Bazley's bounds for two anyons with statistics parameter 1/5 in a trap, with van der Waals repulsion

Two anyons in a plane gain the phase exp(iπα), α = 1/5, on exchange, and their wavefunction vanishes at contact. They have H = ½(p₁² + p₂² + r₁² + r₂²) + V in oscillator units, with V = 80/r⁶ at distance r. E is the lowest level with relative angular momentum −2 + α and an unexcited centre of mass.

Bounds are rounded outwards (lower ones down, upper ones up). Gaps come from the printed numbers.

Write the state as f(r) times the free r^(9/5) exp(−r²/4). On f, H = 19/5 + K + V, and means ⟨…⟩ have the weight r^(23/5) exp(−r²/2). Here Krᵏ = k rᵏ − k(k + 18/5) rᵏ⁻², so Kr² = −56/5 + 2r². ⟨Krᵏ⟩ = 0 gives ⟨r²⟩ = 28/5, ⟨r⁴⟩ = 1064/25, ⟨r⁶⟩ = 51072/125, ⟨r⁸⟩ = 2962176/625 and ⟨r¹⁰⟩ = 201427968/3125.

K has eigenfunctions f₀ = 1 and f₁ = 1 − (5/28)r², at 0 and 2, and ⟨f₁²⟩ = ⟨1 − (5/14)r² + (25/784)r⁴⟩ = 1 − 2 + 19/14 = 5/14. If P projects on the first n, Schwarz's inequality gives Bazley's V ≥ P(PV⁻¹P)⁻¹P. K plus this smaller operator is an n × n matrix with all other levels untouched, so its levels are lower bounds. V⁻¹ = r⁶/80 needs
⟨f₀|r⁶|f₀⟩ = ⟨r⁶⟩ = 51072/125
⟨f₀|r⁶|f₁⟩ = ⟨r⁶ − (5/28)r⁸⟩ = 51072/125 − 105792/125 = −10944/25
⟨f₁|r⁶|f₁⟩ = ⟨r⁶ − (5/14)r⁸ + (25/784)r¹⁰⟩ = 51072/125 − 211584/125 + 1798464/875 = 134976/175.
Normalized, V⁻¹ ≈ [[5.107, −9.156], [−9.156, 27.00]], which is inverted before rounding.
n = 1 gives the level 80/(51072/125) ≈ 0.196 < 2, so E − 19/5 ≥ 0.195.
For n = 2, inverting and adding K gives [[0.4996, 0.1695], [0.1695, 2.0945]], with lowest eigenvalue 1.29705 − √(0.79745² + 0.1695²) ≈ 0.482 < 4, so E − 19/5 ≥ 0.481.

Against the weight's r^(23/5), ⟨r⁻⁶⟩ diverges, so first-order theory gives no upper bound. Here are the bounds on E − 19/5, with gaps relative to V's shift of this level, about 0.912.
n | lower | below the final upper bound
1 | 0.195 | 79%
2 | 0.481 | 47%
4 | 0.838 | 8.1%
8 | 0.9028 | 1.0%
16 | 0.9088 | 0.35%
32 | 0.91185 | 0.017%
Inner projections and Rayleigh–Ritz on 24 powers of r, odd ones included and the trial ones starting at r (0.25 s), give 0.9119993 ≤ E − 19/5 ≤ 0.9120054. Altogether 4.7119993 ≤ E ≤ 4.7120054.